Four spin-polarized electrons on Haldane's sphere at 2l = 8 with Coulomb repulsion

N = 4 spin-polarized electrons share the 9 orbitals of one Landau level on a sphere, a finite shell with l = 4. That is one flux quantum below the value 2l = 3 N − 3 of Laughlin's ν = 1/3 state. With n_m the number of pairs of angular momentum 2l − m (m odd), and Haldane's pseudopotentials V_m as coefficients,
H = 0.5085 n₁ + 0.3394 n₃ + 0.2883 n₅ + 0.2682 n₇.
These are the rounded values for 1/r (in units of e²/εℓ) in the n = 0 Landau level, with r the chord in magnetic lengths ℓ and radius √4. There is no neutralizing background. Bound the ground-state energy E.

Bounds are rounded outwards (lower ones down, upper ones up), and the certificate's constant down. Gaps come from the printed numbers, and the shares of the excess are rounded to sum to 100%.

The 4 numbers n_m ≥ 0 sum to 6. Spread evenly over the pair states they give 2.3639, the mean energy of all 126 states. The occupations 100001110 of the L_z orbitals give E ≤ 2.1741. An unrestricted determinant (30 ms) gives E ≤ 2.1407. The best vector in 12 occupation states (6 ms) gives E ≤ 2.0679. Gaps to the best upper bound are given as shares of the 0.2960 gained below that mean.

Minimizing ⟨H⟩ over mean n_m, under conditions that every state obeys, bounds E from below. The rank-k density multipole has the square G_k = 4 + 2 Σ R_k(m) n_m ≥ 0, where the 6j symbol in R_k(m) = 9(−1)^m{4 4 8−m; 4 4 k} makes it a polynomial in x = (8 − m)(9 − m)/40 − 1: R₁ = x, R₂ = (120 x² + 3 x − 40)/77.
With G₁ alone, the minimum 1.9796 has n₃ = 44/9 and n₅ = 10/9, where R₁ ≈ −0.250, −0.700 and G₁ = 0. Dually, with rounded multipliers, every V_m ≥ 0.3678 + 0.1136 R₁, and Σ R_k n_m ≥ −2, so E ≥ 6·0.3678 − 2·0.1136 ≥ 1.9796.
Each row gives the bound, and the multipole that its minimum violates most, both from unrounded n_m.
conditions | E ≥ | gap | worst multipole | time
G_k, k ≤ 1 | 1.9796 | 30% | all ≥ 0 | <1 ms
Onsager's choice, subtracting the potential's own multipole expansion, gives 1.3038 (gap 258%).

A rounded certificate for the full linear program subtracts
0.057 G₁
from H, leaving the constant −0.22800 and pair energies ≥ 0.36790. So E ≥ 6·0.36790 − 0.22800 ≥ 1.9794. The best trial state's excess of 0.0885 over that sits, by unrounded values, in n₁ (77%), G₁ (20%) and n₇ (3%). The unrounded certificate, which isn't printed, proves the stronger 1.9796.

For cubic O, O†O + OO† has no three-body part, so it constrains the n_m too. Its positivity for O = a†a†a† (T1: 7 blocks up to 2×2, 10 ms) gives 2.0336 (gap 12%). Adding O = a†a†a (T2: 11 blocks up to 4×4, 20 ms) gives 2.0513 (gap 5.6%). In all, 2.0513 ≤ E ≤ 2.0679, with the lower bound from the run with T2, whose own certificate isn't printed.

The mean n_m at each optimum, and the structure factor from all the unrounded n_m (uncertified):
m | x | spread evenly | linear program | + T1, T2 | best trial
1 | 0.40 | 2.50 | 0 | 0.69 | 0.72
3 | −0.25 | 1.83 | 4.89 | 3.61 | 3.65
5 | −0.70 | 1.17 | 1.11 | 0.97 | 1.30
7 | −0.95 | 0.50 | 0 | 0.73 | 0.33
G_k/4 for k = 1, …, 8, linear program: 0, 0.06, 1.92, 1.45, 0.45, 0.06, 0.27, 0.79.
+ T1, T2: 0.00, 0.55, 1.26, 1.34, 0.47, 0.28, 0.57, 0.53.
Best trial: 0.07, 0.40, 1.44, 1.17, 0.56, 0.30, 0.40, 0.65.

Adding ⟨H⟩ ≤ 2.0679 and extremizing each quantity proves that every ground state has 0.61 ≤ ⟨n₁⟩ ≤ 0.87, 3.18 ≤ ⟨n₃⟩ ≤ 3.90, 4.10 ≤ ⟨G₃⟩ ≤ 6.14 and G₁ ≤ 0.370. As L(L + 1) = 20 G₁, its angular momentum is L ≤ 2, out of a possible 10.